Raising a lower bound with T1 and T2 operators, a few at a time: 8 electrons in 6 orbitals of thiirene with its C1–C2 bond stretched to 2.10 Å

Thiirene (C₂H₂S, SMILES C1=CS1, with its heavy atoms numbered from the left), with its C1–C2 bond stretched from 1.28 to 2.10 Å. Bond lengths in Å: C2–S 1.61. We keep 8 electrons in 6 atom-centred combinations of RHF/cc-pVDZ orbitals, and freeze the other 22. They are 1 = sp(S), 2 = p(C1), 3 = sp(C2), 4 = sp(C1), 5 = p(C2), 6 = p(S).

Let a_p and b_p remove an up and a down electron from orbital p, and E_pq = a_p†a_q + b_p†b_q. Then H = Σ h_pq E_pq + ½ Σ (pq|rs) (E_pq E_rs − δ_qr E_ps) is defined by these rounded integrals, with h_pq = h_qp and (pq|rs) = (qp|rs) = (rs|pq). Any others are set to zero. That can drop small repulsion integrals, apart from their mean field, which we add to h. With that and the rounding, this H is only a model of the active space. Energies are in millihartree.
h11 = −2946, h22 = −2486, h33 = −2621, h44 = −2574, h55 = −2482, h66 = −2700, h12 = −48, h13 = 65, h14 = 19, h15 = 1, h16 = 20, h23 = 83, h24 = 120, h25 = 12, h26 = 9, h34 = −8, h35 = 8, h36 = 6, h45 = 15, h46 = 53, h56 = −102
(11|11) = 588, (11|22) = 232, (11|33) = 232, (11|44) = 215, (11|55) = 246, (11|66) = 464, (22|22) = 618, (22|33) = 302, (22|44) = 544, (22|55) = 258, (22|66) = 260, (33|33) = 647, (33|44) = 259, (33|55) = 544, (33|66) = 270, (44|44) = 641, (44|55) = 224, (44|66) = 242, (55|55) = 617, (55|66) = 291, (66|66) = 489
(12|12) = 2, (13|13) = 3, (14|14) = 2, (15|15) = 2, (16|16) = 81, (23|23) = 6, (24|24) = 79, (34|34) = 2, (35|35) = 59, (46|46) = 2, (56|56) = 5
(11|12) = −8, (11|13) = 6, (11|14) = 3, (11|24) = −2, (11|34) = −4, (11|46) = 4, (11|56) = −8, (22|12) = 11, (22|13) = −4, (22|14) = −10, (22|23) = 24, (22|24) = −22, (22|34) = 3, (22|35) = 6, (22|45) = −2, (22|46) = −4, (22|56) = 2, (33|12) = 6, (33|13) = −12, (33|24) = −39, (33|34) = −8, (33|45) = −4, (33|46) = −3, (33|56) = −10, (44|12) = 7, (44|13) = −2, (44|14) = −9, (44|16) = −6, (44|23) = 23, (44|25) = 3, (44|26) = 3, (44|34) = 4, (44|35) = −2, (44|56) = 2, (55|12) = 5, (55|13) = −12, (55|23) = 3, (55|24) = −28, (55|34) = −11, (55|35) = −3, (55|45) = −2, (55|56) = −8, (66|12) = 2, (66|13) = −4, (66|14) = −2, (66|16) = −2, (66|24) = −8, (66|34) = −5, (66|56) = 2
(12|24) = −5, (14|16) = 4, (15|16) = −8, (15|35) = −4, (16|26) = 2, (16|35) = 5, (16|46) = −2, (23|24) = 5, (24|34) = 5, (24|45) = 3, (24|46) = 2, (34|35) = −2, (35|36) = −4, (35|45) = −3

E₀ is the lowest energy of this finite-basis H for 8 electrons with total spin 0. ⟨H⟩ is linear in the moments γ_pq = ⟨E_pq⟩ and Γ(pq|rs) = ⟨E_pq E_rs⟩ − δ_qr γ_ps, the spin-free one- and two-electron reduced density matrices (RDMs). As H is real, we can take the state to be real, with γ_pq = γ_qp and Γ(pq|rs) = Γ(rs|pq) = Γ(qp|sr). Minimizing ⟨H⟩ over all values of the moments that meet a chosen set of necessary conditions is a semidefinite program, and gives a lower bound (the variational 2-RDM method, or bootstrap).

Our operators are the excitations E_pq, the triplet excitations M_pq = √6 b_p†a_q, the singlet pairs S_pq = b_q a_p + b_p a_q, the triplet pairs T_pq = √6 a_q a_p, the hole pairs S† and T†, and c_p = √2 a_p and c†. The square roots only clear fractions. Averaging a state over all directions of its spin leaves γ and Γ unchanged, so we always do so, for trial states too. Then γ and Γ determine the averages of our operators' products, through ⟨a_p†a_q⟩ = γ_pq/2, ⟨a_p†b_r†b_s a_q⟩ = [2Γ(pq|rs) + Γ(ps|rq)]/6 and ⟨a_p†a_r†a_s a_q⟩ = [Γ(pq|rs) − Γ(ps|rq)]/6, and the same with a and b exchanged.

The N-representability conditions that we impose are:
- Sum rules, two for the number of electrons and one for the total spin: Σ γ_pp = 8, Σ_r Γ(pq|rr) = 7γ_pq and Σ_r Γ(pr|rq) = −2γ_pq.
- The square O†O has ⟨O†O⟩ ≥ 0 for every real combination O of the operators in a chosen basis, so that their moment matrix ⟨A†B⟩ is positive semidefinite. It has a block for each type of operator, and the constant 1 counts as type E. Complete blocks give the P (S, T), Q (S†, T†) and G (E, M) conditions.

For a cubic operator O, the three-body terms cancel in the anticommutator {O†, O} = O†O + OO†, which we take as its square. So ⟨{O†, O}⟩ ≥ 0 is one more condition on the same moments (Erdahl). Cubic operators in the basis get blocks of their own, with entries ⟨{A†, B}⟩. The blocks Ec and Ma hold the products E_pq c_r (spin 1/2) and M_pq a_r (spin 3/2), and if complete they give the T2 condition. Sc and Ta hold S_pq c_r (spin 1/2) and T_pq a_r (spin 3/2), and give T1. Not all are independent, as S_pq c_r + S_qr c_p + S_rp c_q = 0.

This H is small enough to diagonalize, so we do that first. To make a trial state, we take the main kets of the exact lowest state, and optimize and round their amplitudes. This trial state, which we don't normalize, gives an upper bound. In its kets, pq creates the singlet pair a_p†b_q† + a_q†b_p†, and pp creates a_p†b_p†.
ψ = 500|11 33 44 66⟩ + 329|11 33 44 56⟩ − 223|11 23 44 56⟩ − 207|11 23 44 66⟩ + 105|11 33 44 55⟩ − 87|11 23 44 55⟩ − 74|11 22 33 66⟩ − 66|11 44 55 66⟩ + 65|11 22 44 56⟩ − 60|11 23 45 66⟩ + 47|11 22 44 66⟩ − 44|11 22 33 56⟩ − 42|11 26 33 44⟩ + 40|11 33 45 66⟩ + 34|11 22 44 55⟩ − 27|11 26 35 44⟩ + 22|11 22 45 66⟩ + 22|11 23 46 55⟩ − 18|11 25 33 44⟩ − 17|11 22 34 66⟩ − 17|11 24 35 66⟩ − 15|11 22 36 44⟩ − 13|11 22 33 55⟩ − 13|11 24 33 66⟩ − 12|11 22 46 55⟩ + 11|11 22 55 66⟩ − 11|11 33 46 55⟩ + 9|11 24 33 56⟩ − 9|33 44 55 66⟩ + 8|11 25 44 66⟩ − 8|11 34 55 66⟩ + 8|12 33 44 66⟩ + 8|23 44 55 66⟩ − 7|11 22 35 44⟩ + 7|11 24 55 66⟩ + 6|11 22 33 46⟩ + 6|11 24 33 55⟩ − 5|11 22 34 56⟩ + 5|11 24 36 55⟩ + 5|11 25 33 66⟩ − 5|11 35 44 66⟩ − 5|11 36 44 55⟩ + 4|11 26 44 55⟩ + 3|11 22 33 45⟩ + 3|11 22 35 66⟩ + 3|13 22 44 66⟩ − 3|14 22 33 66⟩ − 3|22 44 55 66⟩ − 2|14 22 33 56⟩
Its energy is U ≈ −13050.120, and its correlation energy, counted from the determinant of its most occupied natural orbitals, is 46. The orbitals hold 2.00, 0.43, 1.59, 1.95, 0.61 and 1.42 electrons. By the gap we mean U minus the lower bound, and by a gain or loss a rise or fall of the lower bound. We also use E₀ to judge our progress and decide when to stop.

We start with every linear and quadratic operator in the basis. The bound is then −13056.39.

At each step we look for single operators or small groups that would rule out the current minimizer, and shortlist them, mainly by cheap estimates that use ψ. We try each candidate by solving again, and keep the one that raises the bound most per operator. Those that we show or work through are picked afterwards: the winner, and a sample that favours large gains and violations. Choices are made before rounding, and ties or very near ties are broken arbitrarily. Gains, losses and computed bounds follow from the rounded gaps, so a very small gain or loss shows as zero. Moments, matrix entries, weights and other diagnostics are each rounded from unrounded values, so they can disagree in the last digits, or show as zero when small. Numbers are computed in floating point unless they are called proved. Proved bounds are rounded outwards, and the windows between them come from the printed numbers, as do percentages. By the minimizer we mean the optimal moments, taken near their analytic centre if they aren't unique.

In tables, O combines the new operators, and perhaps some already in the basis, so that its square has a negative average at the minimizer.

Steps 1 and 2, showing only what we keep:
step | gap | add | O | ⟨{O†, O}⟩ | in ψ | gain
1 | 6.27 | S22c4, S24c3, S35c2 | S22c4 − 0.4 S24c3 − 0.2 S35c2 | −0.047 | 0.036 | 0.62
2 | 5.65 | S22c5 | S22c4 − 0.5 S24c3 + 0.1 S22c5 | −0.010 | 0.023 | 0.24

The dual solution is a certificate: it writes ⟨H⟩ as the bound plus nonnegative terms, such as weighted squares. A term's slack is its value in ψ, so the slacks add up to the gap and show where the bound, or ψ, falls short. In a tight certificate, an operator's square can therefore have a large weight only if the operator nearly annihilates ψ. A certificate's split into squares isn't unique, so squares that we quote in different places can come from different splits.

Step 3. The gap is 5.41. We try 31 candidates, and show 9.
(a) The minimizer has γ22 = 0.454 (0.428 in ψ). For A = S22c4, B = S23c4 and C = S22c5,
⟨{A†, A}⟩ = 8 − 8γ22 − 4γ44 + 4Γ(22|22) + 4Γ(22|44) = 0.104
⟨{A†, B}⟩ = −4γ23 + 4Γ(22|23) + 2Γ(23|44) = −0.368, ⟨{B†, B}⟩ = 4 − 2γ22 − 2γ33 − 2γ44 + 2Γ(22|33) + Γ(22|44) + 2Γ(23|32) + Γ(33|44) = 1.56
⟨{A†, C}⟩ = −4γ45 + 4Γ(22|45) = −0.197, ⟨{B†, C}⟩ = 2Γ(23|54) = −0.46, ⟨{C†, C}⟩ = 8 − 8γ22 − 4γ55 + 4Γ(22|22) + 4Γ(22|55) = 3.54
So O = A + 0.26B + 0.1C has ⟨{O†, O}⟩ = −0.010, against 0.016 in ψ.
Adding S23c4 gains 0.17.
(b) The minimizer has γ22 = 0.454 (0.428 in ψ). For A = S22c4, B = S34c2 and C = S22c5,
⟨{A†, A}⟩ = 8 − 8γ22 − 4γ44 + 4Γ(22|22) + 4Γ(22|44) = 0.104
⟨{A†, B}⟩ = 2γ23 − 2Γ(22|23) − 2Γ(23|44) − 2Γ(24|43) = 0.188, ⟨{B†, B}⟩ = 4 − 2γ22 − 2γ33 − 2γ44 + Γ(22|33) + Γ(22|44) + 2Γ(33|44) + 2Γ(34|43) = 0.423
⟨{A†, C}⟩ = −4γ45 + 4Γ(22|45) = −0.197, ⟨{B†, C}⟩ = −2Γ(23|54) − 2Γ(24|53) = 0.33, ⟨{C†, C}⟩ = 8 − 8γ22 − 4γ55 + 4Γ(22|22) + 4Γ(22|55) = 3.54
So O = A − 0.5B + 0.1C has ⟨{O†, O}⟩ = −0.015, against 0.020 in ψ.
Adding S34c2 gains 0.17.
(c) The minimizer has Γ(22|66) = 0.59 (0.55 in ψ) and Γ(36|63) = −1.07 (−1.11 in ψ; coefficient 0 in ⟨H⟩). For A = M62a3 and B = M32a5,
⟨{A†, A}⟩ = 3γ66 + Γ(22|33) − 2Γ(22|66) − Γ(23|32) − Γ(26|62) − 2Γ(33|66) − Γ(36|63) = 0.0126
⟨{A†, B}⟩ = −3Γ(35|36) = −0.208, ⟨{B†, B}⟩ = 3γ33 − 2Γ(22|33) + Γ(22|55) − Γ(23|32) − Γ(25|52) − 2Γ(33|55) − Γ(35|53) = 2.66
So O = A + 0.08B has ⟨{O†, O}⟩ = −0.0037, against 0.047 in ψ.
Adding M32a5 and M62a3 gains 0.01.
Gains from other candidates: S24c6 → 0.08; S33c2 and S55c2 → 0.13; S34c5 → 0.08; S35c4 → 0.05; S45c6 → 0.04; S66c4 → 0.04.
We keep S23c4, which takes three electrons from p(C1), sp(C2) and sp(C1). To see why S22c4 and S23c4 go together, note that S22c4|11 22 44 56⟩ = S23c4|11 23 44 56⟩. These kets have amplitudes 65 and −223 in ψ, so they cancel in S22c4 + 0.29 S23c4. Its square averages to 0.043 in ψ, against 0.15 for S22c4 alone. The new certificate has S23c4 in the square of S22c4 + 0.19 S23c4 − 0.13 S24c3 + 0.08 S22c5 + …, with weight 35, and its cross terms with S23c4 supply 27 of the coefficient 46 of Γ(23|44) in ⟨H⟩.

Step 4. The gap is 5.24. We try 49 candidates, and show 7.
(a) The minimizer has γ22 = 0.454 (0.428 in ψ). For A = S22c4, B = S23c4, C = S55c4 and D = S22c5,
⟨{A†, A}⟩ = 8 − 8γ22 − 4γ44 + 4Γ(22|22) + 4Γ(22|44) = 0.1111
⟨{A†, B}⟩ = −4γ23 + 4Γ(22|23) + 2Γ(23|44) = −0.362, ⟨{B†, B}⟩ = 4 − 2γ22 − 2γ33 − 2γ44 + 2Γ(22|33) + Γ(22|44) + 2Γ(23|32) + Γ(33|44) = 1.551
⟨{A†, C}⟩ = 4Γ(25|25) = 0.007, ⟨{B†, C}⟩ = 4Γ(25|35) = 0.174, ⟨{C†, C}⟩ = 8 − 4γ44 − 8γ55 + 4Γ(44|55) + 4Γ(55|55) = 0.35
⟨{A†, D}⟩ = −4γ45 + 4Γ(22|45) = −0.192, ⟨{B†, D}⟩ = 2Γ(23|54) = −0.46, ⟨{C†, D}⟩ = −4Γ(24|25) = 0.02, ⟨{D†, D}⟩ = 8 − 8γ22 − 4γ55 + 4Γ(22|22) + 4Γ(22|55) = 3.56
So O = A + 0.3B − 0.2C + 0.1D has ⟨{O†, O}⟩ = −0.0074, against 0.022 in ψ.
Adding S55c4 gains 0.15.
(b) The minimizer has Γ(22|66) = 0.59 (0.55 in ψ) and Γ(23|32) = 0.36 (0.32 in ψ; coefficient 6 in ⟨H⟩). For A = M62a3, B = M32a6 and C = M32a5,
⟨{A†, A}⟩ = 3γ66 + Γ(22|33) − 2Γ(22|66) − Γ(23|32) − Γ(26|62) − 2Γ(33|66) − Γ(36|63) = 0.007
⟨{A†, B}⟩ = −3Γ(36|36) = 0.054, ⟨{B†, B}⟩ = 3γ33 − 2Γ(22|33) + Γ(22|66) − Γ(23|32) − Γ(26|62) − 2Γ(33|66) − Γ(36|63) = 0.94
⟨{A†, C}⟩ = −3Γ(35|36) = −0.206, ⟨{B†, C}⟩ = Γ(22|56) − Γ(25|62) − 2Γ(33|56) − Γ(35|63) = −1.43, ⟨{C†, C}⟩ = 3γ33 − 2Γ(22|33) + Γ(22|55) − Γ(23|32) − Γ(25|52) − 2Γ(33|55) − Γ(35|53) = 2.67
So O = A + 0.3B + 0.2C has ⟨{O†, O}⟩ = −0.023, against 0.043 in ψ.
Adding M32a5, M32a6 and M62a3 gains 0.14, though none of them helps alone.
Gains from other candidates: S22c3, S33c2 and S44c3 → 0.24; S25c6 → 0.04; S33c2, S36c2 and S55c6 → 0.24; S33c4 → 0.05; S55c6 → 0.02.
We keep S55c4, which takes three electrons from sp(C1) and p(C2). The new certificate has S55c4 in the square of S22c4 + 0.21 S23c4 − 0.11 S24c3 − 0.08 S55c4 + …, with weight 34.

Step 5. The gap is 5.09. We try 53 candidates, and show 7.
The off-diagonal moments that lower the minimizer's energy most, relative to ψ, are γ46 = −0.121 (−0.107 in ψ; coefficient 106 in ⟨H⟩), Γ(24|42) = −0.415 (−0.397 in ψ; coefficient 79 in ⟨H⟩) and Γ(35|53) = −0.512 (−0.490 in ψ; coefficient 59 in ⟨H⟩).
Gains from some candidates: M32a5, M32a6 and M62a3 → 0.11; S22c3, S33c2 and S44c3 → 0.19; S25c4 → 0.04; S33c2, S36c2 and S55c6 → 0.27; S33c2 and S44c3 → 0.09; S44c3 → 0.05; S55c2, S55c3 and S56c3 → 0.16.
A larger group can help where its members can't. So when progress is slow, we may also add many of a block's operators at once, and repeatedly drop those that the certificate needs least. Of the groups along the way that are small enough for one step (never over 14) and keep over 15% of the gain that the pruning starts with, we take the one that gains most per operator. Blocks that are hardly violated or lack fewer than four operators are left out. A dash means that the operators added gain too little to be worth pruning, or that pruning left no such group. In blocks Ec, Ma and Sc the pruning starts from only 64 of the missing operators.
block | lowest eigenvalue if complete | missing operators | gain from all | group left by pruning | its gain | per operator
Ec | −0.072 | 216 | 4.88 | – | – | –
Ma | −0.068 | 90 | 3.90 | M24a5, M24a6, M34a6, M42a5, M43a5, M43a6, M53a4, M62a4 | 0.83 | 0.10
Sc | −0.10 | 84 | 3.49 | S23c6, S24c5, S25c3, S33c2, S33c5, S33c6, S44c2, S44c3, S44c6, S55c3, S55c6, S66c5 | 1.29 | 0.11
We keep S23c6, S24c5, S25c3, S33c2, S33c5, S33c6, S44c2, S44c3, S44c6, S55c3, S55c6 and S66c5.

Step 6. The gap is 3.80. We try 31 candidates, and show 6.
The minimizer has γ55 = 0.630 (0.611 in ψ). For A = S55c3, B = S36c5, C = S55c2 and D = S22c3,
⟨{A†, A}⟩ = 8 − 4γ33 − 8γ55 + 4Γ(33|55) + 4Γ(55|55) = 0.602
⟨{A†, B}⟩ = 2γ56 − 2Γ(33|56) − 2Γ(35|63) − 2Γ(55|56) = −0.0365, ⟨{B†, B}⟩ = 4 − 2γ33 − 2γ55 − 2γ66 + Γ(33|55) + 2Γ(33|66) + 2Γ(36|63) + Γ(55|66) = 0.638
⟨{A†, C}⟩ = −4γ23 + 4Γ(23|55) = 0.972, ⟨{B†, C}⟩ = −2Γ(23|56) − 2Γ(26|53) = 0.892, ⟨{C†, C}⟩ = 8 − 4γ22 − 8γ55 + 4Γ(22|55) + 4Γ(55|55) = 2.960
⟨{A†, D}⟩ = 4Γ(25|25) = −0.026, ⟨{B†, D}⟩ = −2Γ(25|26) = −0.021, ⟨{C†, D}⟩ = −4Γ(25|35) = −0.136, ⟨{D†, D}⟩ = 8 − 8γ22 − 4γ33 + 4Γ(22|22) + 4Γ(22|33) = 0.13
So O = A + 0.9B − 0.6C − 0.3D has ⟨{O†, O}⟩ = −0.021, against 0.049 in ψ.
Adding S22c3, S36c5 and S55c2 gains 0.42, and separately they gain 0.04, 0.00 and 0.01.
Other candidates:
add | O | ⟨{O†, O}⟩ | in ψ | gain
S22c3, S55c2, S56c3 | S55c3 − 0.7 S22c3 − 0.6 S55c2 − 0.5 S56c3 + 0.2 S44c2 | −0.049 | 0.029 | 0.30
S26c3 | S35c2 + 0.5 S26c3 + 0.4 S23c6 − 0.4 S25c3 + 0.2 S22c5 | −0.0080 | 0.014 | 0.18
S34c5, S36c5, S55c2 | S55c3 + 0.9 S36c5 − 0.6 S55c2 + 0.1 S34c5 | −0.027 | 0.042 | 0.31
S35c4 | S22c4 + 0.54 S23c4 + 0.5 S24c3 + 0.2 S24c5 − 0.15 S35c4 + 0.1 S22c5 | −0.0055 | 0.013 | 0.12
S36c2 | S35c2 − 0.4 S25c3 − 0.4 S36c2 + 0.2 S22c5 | −0.0062 | 0.016 | 0.18
We keep S26c3, which takes three electrons from p(C1), sp(C2) and p(S).

Step 7. The gap is 3.62. We try 31 candidates, and show 6.
Gains from some candidates: S22c3, S55c2 and S56c3 → 0.28; S34c5 → 0.08; S35c4 → 0.14; S36c4 → 0.13; S45c3 → 0.14; S46c2 → 0.05.
We again add many operators at once and prune them. In blocks Ec, Ma and Sc the pruning starts from only 64 of the missing operators.
block | lowest eigenvalue if complete | missing operators | gain from all | group left by pruning | its gain | per operator
Ec | −0.040 | 216 | 3.41 | – | – | –
Ma | −0.043 | 90 | 2.62 | M23a5, M23a6, M24a5, M24a6, M32a5, M33a6, M34a6, M42a5, M43a5, M43a6, M45a6, M53a4, M62a4, M63a5 | 0.58 | 0.041
Sc | −0.044 | 71 | 2.02 | S22c6, S26c4, S33c4, S35c4, S36c4 | 0.61 | 0.12
We keep S35c4, which takes three electrons from sp(C2), sp(C1) and p(C2).

Step 8. The gap is 3.48. We try 32 candidates, and show 3.
Terms with most slack, taking at most one from each block: the square of E55 + 0.74 E33 + 0.58 E65 − 0.79 + … with weight 93 has 0.7; the square of T25† − 0.92 T35† + 0.7 T36† + 0.47 T26† + … with weight 13 has 0.6.
add | O | ⟨{O†, O}⟩ | in ψ | gain
S22c3, S22c6, S55c2, S56c3 | S55c3 − 0.8 S22c3 − 0.6 S55c2 − 0.5 S56c3 + 0.2 S44c2 − 0.002 S22c6 | −0.044 | 0.031 | 0.50
S22c3, S36c5, S55c2 | S22c3 − S55c3 − 0.9 S36c5 + 0.6 S55c2 − 0.3 S44c2 | −0.035 | 0.063 | 0.33
S22c3, S55c2, S56c3 | S55c3 − 0.8 S22c3 − 0.6 S55c2 − 0.5 S56c3 + 0.2 S44c2 | −0.044 | 0.031 | 0.36
We keep S22c3, S22c6, S55c2 and S56c3. Note that (S55c3)†|11 23 44 66⟩ = −(S55c2)†|11 33 44 66⟩. These kets have amplitudes −207 and 500 in ψ, so they cancel in the adjoint of S55c3 − 0.41 S55c2. Its square averages to 0.34 in ψ, against 0.65 for S55c3 alone. The new certificate has S55c2 in the square of S55c3 − 0.69 S22c3 − 0.62 S55c2 − 0.49 S56c3 + …, with weight 8.4, and its cross terms with S55c2 supply 41 of the coefficient 166 of γ23 in ⟨H⟩.

Step 9. The gap is 2.975. We try 30 candidates, and show 2.
add | O | ⟨{O†, O}⟩ | in ψ | gain
S33c4 | (no short one found with round coefficients and a sizeable violation) | – | – | 0.120
S66c3 | S56c3 − 0.9 S55c3 + 0.85 S55c2 + 0.7 S22c3 − 0.4 S66c3 − 0.18 S44c2 | −0.010 | 0.049 | 0.091
We keep S33c4, which takes three electrons from sp(C2) and sp(C1). Note that S24c3|11 23 44 56⟩ = −0.5 S33c4|11 33 44 56⟩. These kets have amplitudes −223 and 329 in ψ, so they cancel in S24c3 − 0.34 S33c4. Its square averages to 0.074 in ψ, against 0.37 for S24c3 alone.

Step 10. The gap is 2.855. We try 30 candidates, and show 6.
Slack in each block or other part of the certificate, leaving out any that rounds to zero: E 1.02, M 0.31, S 0.01, S† 0.31, T† 0.23, Sc 0.98.
Gains from some candidates: S25c4 → 0.075; S26c4 and S36c4 → 0.205; S34c5 → 0.087; S34c6 → 0.075; S45c3 → 0.087; S46c5 → 0.077.
We again add many operators at once and prune them. In blocks Ec, Ma and Sc the pruning starts from only 64 of the missing operators.
block | lowest eigenvalue if complete | missing operators | gain from all | group left by pruning | its gain | per operator
Ec | −0.032 | 216 | 2.655 | – | – | –
Ma | −0.034 | 90 | 1.996 | M22a6, M23a5, M23a6, M24a5, M24a6, M32a5, M34a6, M42a5, M43a5, M43a6, M53a4, M62a4, M62a5, M63a5 | 0.454 | 0.032
Sc | −0.027 | 65 | 1.255 | S34c5, S56c2, S56c4, S66c2, S66c3, S66c4 | 0.485 | 0.081
We keep S26c4 and S36c4.

Step 11. The gap is 2.650. We try 30 candidates, and show 2.
Off the diagonal, the energy is lowered most by Γ(35|53) = −0.509 (−0.490 in ψ; coefficient 59 in ⟨H⟩), γ46 = −0.117 (−0.107 in ψ; coefficient 106 in ⟨H⟩) and γ12 = 0.017 (0.011 in ψ; coefficient −96 in ⟨H⟩).
add | O | ⟨{O†, O}⟩ | in ψ | gain
S35c6, S66c3 | S35c6 + 0.3 S66c3 − 0.22 S55c2 + 0.2 S24c5 | −0.0061 | 0.0091 | 0.165
S44c5, S46c5 | (no short one found with round coefficients and a sizeable violation) | – | – | 0.178
We keep S44c5 and S46c5.

Step 12. The gap is 2.472. We try 30 candidates, and show 3.
add | O | ⟨{O†, O}⟩ | in ψ | gain
S25c4 | (no short one found with round coefficients and a sizeable violation) | – | – | 0.096
S35c6, S66c3 | S35c6 + 0.3 S66c3 − 0.23 S55c2 + 0.2 S24c5 | −0.0059 | 0.0090 | 0.193
S66c3 | S56c3 − 0.9 S55c3 + 0.86 S55c2 + 0.7 S22c3 − 0.36 S66c3 − 0.16 S44c2 | −0.0061 | 0.040 | 0.083
We keep S25c4, which takes three electrons from p(C1), sp(C1) and p(C2). Note that S25c4|11 23 44 56⟩ = S36c4|11 33 44 66⟩ and S25c4|11 26 35 44⟩ = S36c4|11 33 44 66⟩. In ψ, |11 23 44 56⟩, |11 26 35 44⟩ and |11 33 44 66⟩ have amplitudes −223, −27 and 500, so they cancel in S25c4 + 0.5 S36c4. Its square averages to 0.13 in ψ, against 0.42 for S25c4 alone. The new certificate has S25c4 in the square of S23c6 − 0.95 S33c5 + 0.87 S22c5 − 0.6 S25c4 − 0.42 S26c4 + …, with weight 6.3, and its cross terms with S25c4 supply 3.2 of the coefficient 4 of Γ(44|56) in ⟨H⟩.

Step 13. The gap is 2.376. We try 30 candidates, and show 12.
Terms with most slack: the square of E55 + 0.71 E65 + 0.68 E33 + 0.55 E32 + … with weight 77 has 0.5; the square of S26c4 + 0.95 S33c5 − 0.78 S44c2 + 0.76 S35c2 + … with weight 4.9 has 0.44.
The minimizer has γ55 = 0.628 (0.611 in ψ) and Γ(33|66) = 2.283 (2.308 in ψ). For A = S35c6, B = S66c3, C = S55c2 and D = S24c5,
⟨{A†, A}⟩ = 4 − 2γ33 − 2γ55 − 2γ66 + 2Γ(33|55) + Γ(33|66) + 2Γ(35|53) + Γ(55|66) = 0.4355
⟨{A†, B}⟩ = 2γ56 − 2Γ(33|56) − 2Γ(35|63) − 2Γ(56|66) = −0.9354, ⟨{B†, B}⟩ = 8 − 4γ33 − 8γ66 + 4Γ(33|66) + 4Γ(66|66) = 3.060
⟨{A†, C}⟩ = 2Γ(26|53) = 0.6588, ⟨{B†, C}⟩ = 0, ⟨{C†, C}⟩ = 8 − 4γ22 − 8γ55 + 4Γ(22|55) + 4Γ(55|55) = 2.974
⟨{A†, D}⟩ = −Γ(23|46) − Γ(26|43) = −0.033, ⟨{B†, D}⟩ = 0, ⟨{C†, D}⟩ = 2γ45 − 2Γ(22|45) − 2Γ(24|52) − 2Γ(45|55) = 0.094, ⟨{D†, D}⟩ = 4 − 2γ22 − 2γ44 − 2γ55 + 2Γ(22|44) + Γ(22|55) + 2Γ(24|42) + Γ(44|55) = 0.31
So O = A + 0.3B − 0.23C + 0.2D has ⟨{O†, O}⟩ = −0.0055, against 0.0090 in ψ.
Adding S35c6 and S66c3 gains 0.176, and separately they gain 0.067 and 0.080.
Gains from other candidates: S11c6 → 0.054; S14c6 → 0.019; S25c6 and S35c6 → 0.155; S35c6 → 0.067; S35c6, S56c2 and S66c3 → 0.199; S45c6 → 0.040; S46c2 → 0.041; S56c2 and S66c3 → 0.133; S56c2, S66c3 and S66c4 → 0.191; S56c4 → 0.040; S66c3 → 0.080.
We keep S35c6 and S66c3. Note that S35c6|11 33 44 56⟩ = −0.5 S66c3|11 33 44 66⟩. These kets have amplitudes 329 and 500 in ψ, so they cancel in S35c6 + 0.33 S66c3. Its square averages to 0.17 in ψ, against 0.44 for S35c6 alone. The new certificate has S66c3 in the square of S35c6 − 0.47 S55c2 + 0.46 S55c3 + 0.27 S66c3 + …, with weight 11.

Step 14. The gap is 2.200. We try 27 candidates, and show 1.
add | O | ⟨{O†, O}⟩ | in ψ | gain
S66c2 | (no short one found with round coefficients and a sizeable violation) | – | – | 0.109
We keep S66c2, which takes three electrons from p(C1) and p(S). The new certificate has S66c2 in the square of S55c2 + 0.97 S56c3 − 0.95 S55c3 − 0.39 S66c2 + …, with weight 6.9.

Step 15. The gap is 2.091. We try 30 candidates, and show 1.
Slack by part: E 0.67, M 0.16, S† 0.28, T† 0.12, Sc 0.86.
add | O | ⟨{O†, O}⟩ | in ψ | gain
S25c6 | (no short one found with round coefficients and a sizeable violation) | – | – | 0.072
We keep S25c6, which takes three electrons from p(C1), p(C2) and p(S).

Step 16. The gap is 2.019. We try 33 candidates, and show 1.
add | O | ⟨{O†, O}⟩ | in ψ | gain
S11c3 | (no short one found with round coefficients and a sizeable violation) | – | – | 0.059
We keep S11c3, which takes three electrons from sp(S) and sp(C2).

Step 17. The gap is 1.960. We try 33 candidates, and show 1.
Off the diagonal, the energy is lowered most by γ12 = 0.019 (0.011 in ψ; coefficient −96 in ⟨H⟩), Γ(35|53) = −0.502 (−0.490 in ψ; coefficient 59 in ⟨H⟩), Γ(24|33) = −0.003 (−0.011 in ψ; coefficient −78 in ⟨H⟩) and Γ(24|24) = −0.175 (−0.169 in ψ; coefficient 79 in ⟨H⟩).
add | O | ⟨{O†, O}⟩ | in ψ | gain
S45c6 | (no short one found with round coefficients and a sizeable violation) | – | – | 0.051
We keep S45c6, which takes three electrons from sp(C1), p(C2) and p(S).

Step 18. The gap is 1.909. We try 32 candidates, and show 1.
add | O | ⟨{O†, O}⟩ | in ψ | gain
S34c6 | (no short one found with round coefficients and a sizeable violation) | – | – | 0.046
We keep S34c6, which takes three electrons from sp(C2), sp(C1) and p(S).

At steps 1 and 15 we also tried adding many operators at once and pruning them, but got no better small group. With 37 operators added, the bound is −13051.983 and the gap is 1.863. We stop here to keep the program small.

Gains from completing one block: Ec → 1.666; Ma → 1.059; Sc → 0.263; Ta → 0.000.
Completing every cubic block would leave a gap of 0.178.

To see which of the first 17 choices still matter, we take each out of the final basis in turn:
operators | gain when added | loss if removed now
S22c4, S24c3, S35c2 | 0.62 | 1.29
S22c5 | 0.24 | 0.283
S23c4 | 0.17 | 0.283
S55c4 | 0.15 | 0.065
S23c6, S24c5, S25c3, S33c2, S33c5, S33c6, S44c2, S44c3, S44c6, S55c3, S55c6, S66c5 | 1.29 | 2.66
S26c3 | 0.18 | 0.112
S35c4 | 0.14 | 0.065
S22c3, S22c6, S55c2, S56c3 | 0.50 | 0.941
S33c4 | 0.120 | 0.084
S26c4, S36c4 | 0.205 | 0.299
S44c5, S46c5 | 0.178 | 0.159
S25c4 | 0.096 | 0.039
S35c6, S66c3 | 0.176 | 0.338
S66c2 | 0.109 | 0.143
S25c6 | 0.072 | 0.074
S11c3 | 0.059 | 0.060
S45c6 | 0.051 | 0.053

Call an orbital full if it holds over 1.5 electrons in ψ, empty if under 0.5, and otherwise half-full. This is what the bound loses when a whole class of operators is taken out of the basis, leaving aside the constant and any linear operators:
block | takes electrons from | puts them into | operators | loss
Sc | full, full, full | – | 3 | 0.412
Sc | empty, empty, full | – | 2 | 1.56
Sc | empty, empty, half-full | – | 2 | 0.331
Sc | empty, full, full | – | 4 | 1.27
Sc | empty, full, half-full | – | 7 | 1.074
Sc | empty, half-full, half-full | – | 3 | 0.491
Sc | full, full, half-full | – | 7 | 0.996
Sc | full, half-full, half-full | – | 7 | 0.893
Sc | half-full, half-full, half-full | – | 2 | 0.321

The sum-of-squares certificate for the conditions that we chose, rounded to rational numbers and verified in exact arithmetic, proves E₀ ≥ −13051.983. These are some of its main squares:
weight | operator | slack
42 | S22c4 + 0.41 S23c4 − 0.31 S35c6 − 0.29 S55c6 + … | 0.13
16 | S35c6 + 0.56 S26c4 + 0.42 S22c3 − 0.41 S44c2 + … | 0.22
11 | S24c3 + 0.43 S23c4 − 0.29 S22c3 + 0.29 S24c5 + … | 0.05
9.2 | S35c2 + 0.61 S55c6 + 0.55 S23c6 + 0.48 S26c3 + … | 0.12
6.5 | S55c2 + 0.98 S56c3 − 0.97 S55c3 + 0.54 S22c3 + … | 0.12
4.8 | S22c5 − 0.99 S33c5 + 0.92 S23c6 + 0.78 S25c3 + … | 0.15

With the trial state, we have proved −13051.983 ≤ E₀ ≤ −13050.119, a window of 1.864, or 4.1% of ψ's correlation energy. Our earlier diagonalization gave E₀ ≈ −13050.219, so the lower bound is off by 1.764 and the upper by 0.100.